Ground-state bootstrap of a soft mode with three components

On the whole of ℝ³, with ħ = 1, H = ½(p_x² + p_y² + p_z²) + V and
  V = −(x² + y² + z²) + 0.1(x² + y² + z²)² + 2(x²y² + x²z² + y²z²) − 0.5(xy + yz + xz).
Bound the ground energy E₀ on both sides.

Bounds, including derived ones, are rounded outwards (lower ones down, upper ones up). Widths, growth factors and percentages come from the printed numbers, and keep two significant digits.

Expanded, V = 0.1x⁴ + 2.2x²y² + 2.2x²z² + 0.1y⁴ + 2.2y²z² + 0.1z⁴ − x² − 0.5xy − 0.5xz − y² − 0.5yz − z². The ground state is invariant under (x, y, z) → (−x, −y, −z), (y, z) → (z, y) and (x, y) → (y, x). The partial derivatives of V are
  V_x = 0.4x³ + 4.4xy² + 4.4xz² − 2x − 0.5y − 0.5z
  V_y = 4.4x²y + 0.4y³ + 4.4yz² − 0.5x − 2y − 0.5z
  V_z = 4.4x²z + 4.4y²z + 0.4z³ − 0.5x − 0.5y − 2z
Stationarity, ⟨[H, O]⟩ = 0, gives
  O = xp_x: ⟨p_x²⟩ = 0.4⟨x⁴⟩ + 4.4⟨x²y²⟩ + 4.4⟨x²z²⟩ − 2⟨x²⟩ − 0.5⟨xy⟩ − 0.5⟨xz⟩
So E₀ = ⟨ε⟩, with ε = 0.3x⁴ + 6.6x²y² + 6.6x²z² + 0.3y⁴ + 6.6y²z² + 0.3z⁴ − 2x² − xy − xz − 2y² − yz − 2z².

Every state has ⟨O†O⟩ ≥ 0, and the ground state also has ⟨O†[H, O]⟩ ≥ 0, as O cannot lower its energy. For O = ∂_x + W, with a polynomial W, these are ⟨P⟩ ≥ 0 and ⟨N⟩ ≥ 0, where
  P = xV_x + W² − W_x, N = ½V_xx − 2WV_x + 0.5|∇W|², and likewise in the other variables.

From below:
  O = ∂_x + 0.3x: P₁ = 0.4x⁴ + 4.4x²y² + 4.4x²z² − 1.91x² − 0.5xy − 0.5xz − 0.3
  O = ∂_y + 0.3y: P₂ = 4.4x²y² + 0.4y⁴ + 4.4y²z² − 0.5xy − 1.91y² − 0.5yz − 0.3
  O = ∂_z + 0.3z: P₃ = 4.4x²z² + 4.4y²z² + 0.4z⁴ − 0.5xz − 0.5yz − 1.91z² − 0.3
  ε − 0.5P₁ − 0.5P₂ − 0.5P₃ = 0.1x⁴ + 2.2x²y² + 2.2x²z² + 0.1y⁴ + 2.2y²z² + 0.1z⁴ − 1.045x² − 0.5xy − 0.5xz − 1.045y² − 0.5yz − 1.045z² + 0.45
This equals −2.5 + vᵀGv, where the positive pivots of G's Gaussian elimination show that it is a sum of squares:
  v = (z², yz, y², xz, xy, x², 1), G = [0.1, 0, 0.098, 0, 0.05, 0.098, −0.5225; 0, 2.004, 0, −0.05, −0.05, 0.05, −0.25; 0.098, 0, 0.1, 0.05, 0, 0.098, −0.5225; 0, −0.05, 0.05, 2.004, −0.05, 0, −0.25; 0.05, −0.05, 0, −0.05, 2.004, 0, −0.25; 0.098, 0.05, 0.098, 0, 0, 0.1, −0.5225; −0.5225, −0.25, −0.5225, −0.25, −0.25, −0.5225, 2.95], pivots ≈ 0.10, 2.0, 0.0040, 1.4, 1.1, 0.0012, 0.14
Hence E₀ ≥ −2.5.

From above:
  O = ∂_x + 3.4x: N₄ = −2.72x⁴ − 29.92x²y² − 29.92x²z² + 14.2x² + 3.4xy + 3.4xz + 2.2y² + 2.2z² + 4.78
  O = ∂_y + 3.4y: N₅ = −29.92x²y² − 2.72y⁴ − 29.92y²z² + 2.2x² + 3.4xy + 14.2y² + 3.4yz + 2.2z² + 4.78
  O = ∂_z + 3.4z: N₆ = −29.92x²z² − 29.92y²z² − 2.72z⁴ + 2.2x² + 3.4xz + 2.2y² + 3.4yz + 14.2z² + 4.78
  −ε − 0.115N₄ − 0.115N₅ − 0.115N₆ = 0.0128x⁴ + 0.2816x²y² + 0.2816x²z² + 0.0128y⁴ + 0.2816y²z² + 0.0128z⁴ − 0.139x² + 0.218xy + 0.218xz − 0.139y² + 0.218yz − 0.139z² − 1.6491
This equals −2.16 + vᵀGv:
  v = (z², yz, y², xz, xy, x², 1), G = [0.0128, 0, 0.01, 0, −0.02, 0.01, −0.0695; 0, 0.2616, 0, 0.02, 0.02, −0.02, 0.109; 0.01, 0, 0.0128, −0.02, 0, 0.01, −0.0695; 0, 0.02, −0.02, 0.2616, 0.02, 0, 0.109; −0.02, 0.02, 0, 0.02, 0.2616, 0, 0.109; 0.01, −0.02, 0.01, 0, 0, 0.0128, −0.0695; −0.0695, 0.109, −0.0695, 0.109, 0.109, −0.0695, 0.5109], pivots ≈ 0.013, 0.26, 0.0050, 0.18, 0.14, 0.0017, 0.023
Hence E₀ ≤ 2.16.

Give weight 1 to x, y and z and weight 2 to each momentum. Both conditions, for all O up to a total weight, and stationarity, for products of two such O, form a semidefinite program in the moments. Its least and greatest ⟨H⟩ bound E₀, and its duals are checked exactly. The width between the bounds is relative to the zero-point energy, E₀ − min V ≈ 3.27.

constraints | free moments | lower | upper | width | seconds
⟨V⟩ with position moments only | 6 | −2.5641 | none | — | 0.04
weight 2, without ⟨O†[H, O]⟩ ≥ 0 | 6 | −2.35 | none | — | 0.03
weight 2 (13 operators) | 6 | −2.35 | 1.92 | 1.3 | 0.04
weight 3 (32 operators) | 15 | 0.632 | 1.45 | 0.25 | 0.1
weight 4 (71 operators) | 29 | 0.7022 | 0.91 | 0.064 | 0.5
weight 5 (140 operators) | 54 | 0.70784 | 0.7116 | 0.0011 | 4
weight 6 (259 operators) | 92 | 0.7080105 | 0.708074 | 1.9×10⁻⁵ | 28

Trial states give E₀ ≤ 0.93 (Hartree product) and E₀ ≤ 0.7080182 (24 oscillator states a variable). The bootstrap's upper bound passes the first at weight 4.

With constraints left out at weight 5, each bound's distance from the opposite end of the best interval, [0.7080105, 0.7080182], grows by the factor in brackets:

restriction | lower | upper
no product of two momenta | 0.7054 (×15) | 0.99 (×79)
no O above weight 2 mixes three variables | 0.70762 (×2.2) | 0.732 (×6.7)
⟨O†O⟩ only without momenta | 0.674 (×190) | 0.799 (×25)
⟨O†[H, O]⟩ ≥ 0 only to weight 4, stationarity kept | 0.7022 (×33) | 0.91 (×56)
⟨O†O⟩ only to weight 4 | 0.70706 (×5.4) | 0.739 (×8.6)

The same constraints bound other means. The further columns are uncertified.

mean of | certified at weight 5 | a loose optimum at weight 2, without ⟨O†[H, O]⟩ ≥ 0 | Hartree product state
x² | [0.4865, 0.4880] | 1.74 | 0.38
xy | [0.05355, 0.05432] | 0.085 | 0 within 10⁻⁴
x⁴ | [0.7875, 0.7933] | 9.02 | 0.41
p_x² | [0.6570, 0.6594] | 0.14 | 0.66

The covariance of x and y is in [0.05355, 0.05432], so they are correlated. A Gaussian with variances 0.38, 0.38 and 0.38 gives E₀ ≤ 0.930, above the best upper bound by 6.8% of the zero-point energy. The harmonic approximation min V + ½Σω, with min V ≈ −2.564 and ω ≈ 1.99, 4.42, 4.52, gives 2.901, which is provably too high.